Anticommuting sets for the Majorana–Hubbard model on an infinite zigzag ladder

The γᵢ are Hermitian, with γᵢγⱼ + γⱼγᵢ = 2δᵢⱼ, and both fermion parities are allowed. A string is a Hermitian product such as iγ₁γ₂, and squares to 1. H is the sum of h over all shifts of the site numbers by multiples of 2. Enclose the ground-state energy per cell, e₀, for
  (a) h = 2iγ₁γ₂ + 2iγ₁γ₃ + iγ₂γ₃ − iγ₂γ₄ − γ₁γ₂γ₄γ₅ − γ₂γ₃γ₅γ₆
  (b) h = −2iγ₁γ₂ + 2iγ₁γ₃ + iγ₂γ₃ − 2iγ₂γ₄ + γ₁γ₂γ₄γ₅ + γ₂γ₃γ₅γ₆
  (c) h = 3iγ₁γ₂ − iγ₁γ₃ − iγ₂γ₃ + 3iγ₂γ₄ − 2γ₁γ₂γ₃γ₅ + 2γ₁γ₃γ₄γ₆ − 2γ₁γ₃γ₅γ₆

Bounds are rounded outwards (lower ones down, upper ones up). Percentages come from the rounded numbers as printed.

(a) Giving each term its own lowest eigenvalue, e₀ ≥ −8. After averaging the state over shifts, a string and its shifts have the same mean. These terms anticommute:
  iγ₁γ₂ with iγ₁γ₃, iγ₂γ₃, iγ₂γ₄, γ₂γ₃γ₅γ₆
  iγ₁γ₃ with iγ₂γ₃, γ₁γ₂γ₄γ₅, γ₂γ₃γ₅γ₆, iγ₃γ₄, iγ₃γ₅, γ₃γ₄γ₆γ₇
  iγ₂γ₃ with iγ₂γ₄, γ₁γ₂γ₄γ₅, iγ₃γ₄, iγ₃γ₅, γ₃γ₄γ₆γ₇
  iγ₂γ₄ with γ₂γ₃γ₅γ₆, iγ₃γ₄, iγ₄γ₅, iγ₄γ₆, γ₃γ₄γ₆γ₇, γ₄γ₅γ₇γ₈
  γ₁γ₂γ₄γ₅ with iγ₃γ₄, iγ₃γ₅, iγ₄γ₆, γ₃γ₄γ₆γ₇, iγ₅γ₆, iγ₅γ₇, γ₅γ₆γ₈γ₉
  γ₂γ₃γ₅γ₆ with iγ₃γ₄, iγ₄γ₅, iγ₄γ₆, γ₄γ₅γ₇γ₈, iγ₅γ₇, iγ₆γ₇, iγ₆γ₈, γ₆γ₇γ₉γ₁₀
A sum Σ aP of mutually anticommuting strings squares to Σ a², so it is at least −√(Σ a²). Splitting the terms into such groups,
  2iγ₁γ₃ + iγ₂γ₃ + 2iγ₃γ₄ − γ₁γ₂γ₄γ₅ ≥ −√(4 + 1 + 4 + 1) = −√10
  −iγ₂γ₄ − γ₂γ₃γ₅γ₆ ≥ −√(1 + 1) = −√2
and e₀ ≥ −√2 − √10 ≥ −4.5765.

Putting a = ⟨P⟩ gives Σ⟨P⟩² ≤ 1 on any such set. These inequalities can be added with weights, even where the sets overlap. The weighted sets
  2 × {iγ₁γ₃, iγ₂γ₃, γ₁γ₂γ₄γ₅, iγ₃γ₄, iγ₃γ₅}
  1 × {iγ₂γ₄, γ₂γ₃γ₅γ₆, iγ₃γ₄, iγ₄γ₆, γ₄γ₅γ₇γ₈}
add up to 3⟨iγ₁γ₂⟩² + 4⟨iγ₁γ₃⟩² + 2⟨iγ₂γ₃⟩² + 2⟨iγ₂γ₄⟩² + 2⟨γ₁γ₂γ₄γ₅⟩² + 2⟨γ₂γ₃γ₅γ₆⟩² ≤ 3. By Cauchy–Schwarz, with each squared coupling divided by its coefficient in that sum,
  ⟨h⟩² ≤ 3·(4/3 + 4/4 + 1/2 + 1/2 + 1/2 + 1/2) = 13,
so e₀ ≥ −√13 ≥ −3.6056.

For an upper bound, start from the state with iγ₁γ₂ = −1, repeated every two sites. With c = cos θ and s = sin θ, U = exp(iθG/2) has U†PU = cP + i·sPG if P anticommutes with G. Apply U, with all its repeats, for
  G = iγ₁γ₄, c₁ = 15/17, s₁ = 8/17
Only products of the fixed strings have nonzero means in the starting state, so ⟨iγ₁γ₂⟩ = −c₁² = −225/289, ⟨iγ₁γ₃⟩ = −c₁s₁ = −120/289, ⟨iγ₂γ₃⟩ = ⟨γ₁γ₂γ₄γ₅⟩ = ⟨γ₂γ₃γ₅γ₆⟩ = 0, ⟨iγ₂γ₄⟩ = c₁s₁ = 120/289. This gives ⟨h⟩ = 2·(−225/289) + 2·(−120/289) − 120/289 = −810/289 ≤ −2.8027.

Hence −3.6056 ≤ e₀ ≤ −2.8027, a gap of 29% of the trial energy's depth below the spectrum's mean (at 0). A ring of 16 sites gives −2.966 (uncertified).

(b) Term by term, e₀ ≥ −9. Grouping the terms,
  2iγ₁γ₃ + iγ₂γ₃ − 2iγ₃γ₄ + γ₁γ₂γ₄γ₅ ≥ −√(4 + 1 + 4 + 1) = −√10
  −2iγ₂γ₄ + γ₂γ₃γ₅γ₆ ≥ −√(4 + 1) = −√5
and e₀ ≥ −√5 − √10 ≥ −5.3984.

The weighted sets
  2 × {iγ₁γ₃, iγ₂γ₃, γ₁γ₂γ₄γ₅, iγ₃γ₄, iγ₃γ₅}
  2 × {iγ₂γ₄, γ₂γ₃γ₅γ₆, iγ₃γ₄, iγ₄γ₅, iγ₄γ₆}
  1 × {γ₁γ₂γ₄γ₅, iγ₃γ₅, γ₃γ₄γ₆γ₇, iγ₅γ₆, iγ₅γ₇}
  1 × {iγ₂γ₄, γ₂γ₃γ₅γ₆, iγ₃γ₄, iγ₄γ₆, γ₄γ₅γ₇γ₈}
add up to 6⟨iγ₁γ₂⟩² + 6⟨iγ₁γ₃⟩² + 4⟨iγ₂γ₃⟩² + 6⟨iγ₂γ₄⟩² + 4⟨γ₁γ₂γ₄γ₅⟩² + 4⟨γ₂γ₃γ₅γ₆⟩² ≤ 6. By Cauchy–Schwarz,
  ⟨h⟩² ≤ 6·(4/6 + 4/6 + 1/4 + 4/6 + 1/4 + 1/4) = 33/2,
so e₀ ≥ −√66/2 ≥ −4.0621.

For an upper bound, start from the state with iγ₁γ₂ = 1, repeated every two sites. Apply U, with all its repeats, for
  G = iγ₁γ₄, c₁ = 15/17, s₁ = −8/17
Then ⟨iγ₁γ₂⟩ = c₁² = 225/289, ⟨iγ₁γ₃⟩ = c₁s₁ = −120/289, ⟨iγ₂γ₃⟩ = ⟨γ₁γ₂γ₄γ₅⟩ = ⟨γ₂γ₃γ₅γ₆⟩ = 0, ⟨iγ₂γ₄⟩ = −c₁s₁ = 120/289. This gives ⟨h⟩ = −2·(225/289) + 2·(−120/289) − 2·(120/289) = −930/289 ≤ −3.2179.

Hence −4.0621 ≤ e₀ ≤ −3.2179, a gap of 26% of the trial energy's depth below the spectrum's mean (at 0). A ring of 16 sites gives −3.447.

(c) Term by term, e₀ ≥ −14. These terms anticommute:
  iγ₁γ₂ with iγ₁γ₃, iγ₂γ₃, iγ₂γ₄, γ₁γ₃γ₄γ₆, γ₁γ₃γ₅γ₆
  iγ₁γ₃ with iγ₂γ₃, iγ₃γ₄, iγ₃γ₅, γ₃γ₄γ₅γ₇, γ₃γ₅γ₆γ₈, γ₃γ₅γ₇γ₈
  iγ₂γ₃ with iγ₂γ₄, γ₁γ₃γ₄γ₆, γ₁γ₃γ₅γ₆, iγ₃γ₄, iγ₃γ₅, γ₃γ₄γ₅γ₇, γ₃γ₅γ₆γ₈, γ₃γ₅γ₇γ₈
  iγ₂γ₄ with γ₁γ₂γ₃γ₅, γ₁γ₃γ₄γ₆, iγ₃γ₄, iγ₄γ₅, iγ₄γ₆, γ₃γ₄γ₅γ₇
  γ₁γ₂γ₃γ₅ with γ₁γ₃γ₅γ₆, iγ₃γ₄, iγ₄γ₅, iγ₅γ₆, iγ₅γ₇, γ₅γ₆γ₇γ₉, γ₅γ₇γ₈γ₁₀, γ₅γ₇γ₉γ₁₀
  γ₁γ₃γ₄γ₆ with γ₁γ₃γ₅γ₆, iγ₃γ₅, iγ₄γ₅, γ₃γ₅γ₇γ₈, iγ₅γ₆, iγ₆γ₇, iγ₆γ₈, γ₅γ₆γ₇γ₉
  γ₁γ₃γ₅γ₆ with iγ₃γ₄, iγ₄γ₅, iγ₄γ₆, γ₃γ₅γ₆γ₈, iγ₅γ₇, iγ₆γ₇, iγ₆γ₈, γ₅γ₇γ₈γ₁₀, γ₅γ₇γ₉γ₁₀
Grouping the terms,
  3iγ₃γ₄ − iγ₄γ₅ + 3iγ₄γ₆ − 2γ₁γ₃γ₅γ₆ + 2γ₃γ₅γ₆γ₈ ≥ −√(9 + 1 + 9 + 4 + 4) = −3√3
  −iγ₁γ₃ − 2γ₃γ₄γ₅γ₇ ≥ −√(1 + 4) = −√5
and e₀ ≥ −3√3 − √5 ≥ −7.4323.

The weighted sets
  1 × {iγ₂γ₄, iγ₄γ₆, γ₃γ₄γ₅γ₇}
  1 × {γ₁γ₃γ₅γ₆, iγ₃γ₄, iγ₄γ₅, iγ₄γ₆, γ₃γ₅γ₆γ₈}
  1 × {iγ₁γ₃, iγ₂γ₃, iγ₃γ₄, γ₃γ₅γ₆γ₈, γ₃γ₅γ₇γ₈}
  1 × {γ₁γ₂γ₃γ₅, iγ₄γ₅, iγ₅γ₆, γ₅γ₇γ₈γ₁₀, γ₅γ₇γ₉γ₁₀}
add up to 3⟨iγ₁γ₂⟩² + ⟨iγ₁γ₃⟩² + 3⟨iγ₂γ₃⟩² + 3⟨iγ₂γ₄⟩² + 2⟨γ₁γ₂γ₃γ₅⟩² + 3⟨γ₁γ₃γ₄γ₆⟩² + 3⟨γ₁γ₃γ₅γ₆⟩² ≤ 4. By Cauchy–Schwarz,
  ⟨h⟩² ≤ 4·(9/3 + 1 + 1/3 + 9/3 + 4/2 + 4/3 + 4/3) = 48,
so e₀ ≥ −4√3 ≥ −6.9283.

For an upper bound, start from the state with iγ₁γ₂ = −1, repeated every two sites. Apply U, with all its repeats, for
  G = iγ₁γ₄, c₁ = 15/17, s₁ = −8/17
Then ⟨iγ₁γ₂⟩ = −c₁² = −225/289, ⟨iγ₁γ₃⟩ = ⟨γ₁γ₃γ₅γ₆⟩ = −c₁s₁ = 120/289, ⟨iγ₂γ₃⟩ = ⟨γ₁γ₃γ₄γ₆⟩ = 0, ⟨iγ₂γ₄⟩ = c₁s₁ = −120/289, ⟨γ₁γ₂γ₃γ₅⟩ = −c₁³s₁ = 27000/83521. This gives ⟨h⟩ = 3·(−225/289) − 120/289 + 3·(−120/289) − 2·(27000/83521) − 2·(120/289) ≤ −5.4735.

Hence −6.9283 ≤ e₀ ≤ −5.4735, a gap of 27% of the trial energy's depth below the spectrum's mean (at 0). A ring of 16 sites gives −5.625.